Two coupled potential curves

(a) A particle on the line with two internal states has H = −d²/dx² + [[V₁, C], [C, V₂]] (ħ²/2m = 1), with V₁ = 4x² + 4x, V₂ = 4x² and C = x. Enclose its lowest energy E₀.
(b) As in (a), with V₂ = 4x² + 2.
(c) As in (a), with V₂ = 4x² + 4.

Bounds are rounded outwards (lower ones down, upper ones up). Gaps and percentages come from the rounded numbers as printed.

(a) Each channel obeys −d²/dx² ≥ W′ − W² with a W of its own. So with Uᵢ = Vᵢ + Wᵢ′ − Wᵢ², H ≥ E if U₁ > E and (U₁ − E)(U₂ − E) ≥ C² everywhere.

Take W₁ = W₂ = 3x/2 + 1/2, and E = 0. Then
  U₁ − E = 7x²/4 + 5x/2 + 5/4 = (5/4)(x + 1)² + x²/2
  U₂ − E = 7x²/4 − 3x/2 + 5/4
  (U₁ − E)(U₂ − E) − C² = 49x⁴/16 + 7x³/4 − 3x²/8 + 5x/4 + 25/16 = (49/16)(x² + 2x/7 − 1/4)² + (27/52)(x + 13/8)² + 161x²/416
so E₀ ≥ 0.

Take W₁ = 15x/8 + 1 and W₂ = 5x/4 + 1/4, and E = 2/3. Then
  U₁ − E = 31x²/64 + x/4 + 5/24 = (31/64)(x + 8/31)² + 131/744
  U₂ − E = 39x²/16 − 5x/8 + 25/48
  (U₁ − E)(U₂ − E) − C² = 1209x⁴/1024 + 157x³/512 − 1217x²/3072 + 125/1152 = (x + 1/2)²[(1209/1024)(x − 895/2418)² + 10837/825344] + (1/128)(x + 67/24)² + 575/147456
so E₀ ≥ 2/3 > 0.666.

Upper bound. Put exp(−a(x − bᵢ)²/2) in channel i, with overlap exp(−a(b₁ − b₂)²/4). For a = 2, b₁ = −1/2 and b₂ = −1/2, the channels' energies are 1 + 1 − 1 = 1 and 1 + 1 + 1 = 3, and their coupling is −1/2. So E₀ ≤ 2 − √(1² + 1/4) = 2 − √5/2 < 0.882.

So 0.666 ≤ E₀ ≤ 0.882, a gap of 11% of the height above the lower adiabatic curve's minimum (2.00). Numerically (uncertified) E₀ ≈ 0.8785. On the same scale the lower bounds 0.000 and 0.666 miss it by 44% and 11%, and the upper by 0.18%.

(b) Take W₁ = W₂ = 7x/4 + 3/4, and E = 1/2. Then
  U₁ − E = 15x²/16 + 11x/8 + 11/16 = (11/16)(x + 1)² + x²/4
  U₂ − E = 15x²/16 − 21x/8 + 43/16
  (U₁ − E)(U₂ − E) − C² = 225x⁴/256 − 75x³/64 − 185x²/128 + 121x/64 + 473/256 = (225/256)(x² − 2x/3 − 6/5)² + (35/128)(x + 31/35)² + 3293/8960
so E₀ ≥ 1/2 = 0.5.

For a = 2, b₁ = −1/2 and b₂ = −1, the channels' energies are 1 + 1 − 1 = 1 and 1 + 1 + 6 = 8, and their coupling is −3e^(−1/8)/4. So E₀ ≤ 9/2 − √((7/2)² + 9e^(−1/4)/16) < 0.938.

So 0.500 ≤ E₀ ≤ 0.938, a gap of 22% of the height above the lower adiabatic curve's minimum (1.99). Numerically (uncertified) E₀ ≈ 0.9273. On the same scale the lower bound misses it by 21%, and the upper by 0.54%.

(c) Take W₁ = W₂ = 7x/4 + 5/6, and E = 5/8. Then
  U₁ − E = 15x²/16 + 13x/12 + 31/72 = (15/16)(x + 26/45)² + 127/1080
  U₂ − E = 15x²/16 − 35x/12 + 319/72
  (U₁ − E)(U₂ − E) − C² = 225x⁴/256 − 55x³/32 + 229x²/576 + 1531x/432 + 9889/5184 = (225/256)(x² − 44x/45 − 6/5)² + (5/3)(x + 4/9)² + 76/243
so E₀ ≥ 5/8 = 0.625.

For a = 2, b₁ = −1/2 and b₂ = −1, the channels' energies are 1 + 1 − 1 = 1 and 1 + 1 + 8 = 10, and their coupling is −3e^(−1/8)/4. So E₀ ≤ 11/2 − √((9/2)² + 9e^(−1/4)/16) < 0.952.

So 0.625 ≤ E₀ ≤ 0.952, a gap of 16% of the height above the lower adiabatic curve's minimum (1.99). Numerically (uncertified) E₀ ≈ 0.9453. On the same scale the lower bound misses it by 16%, and the upper by 0.34%.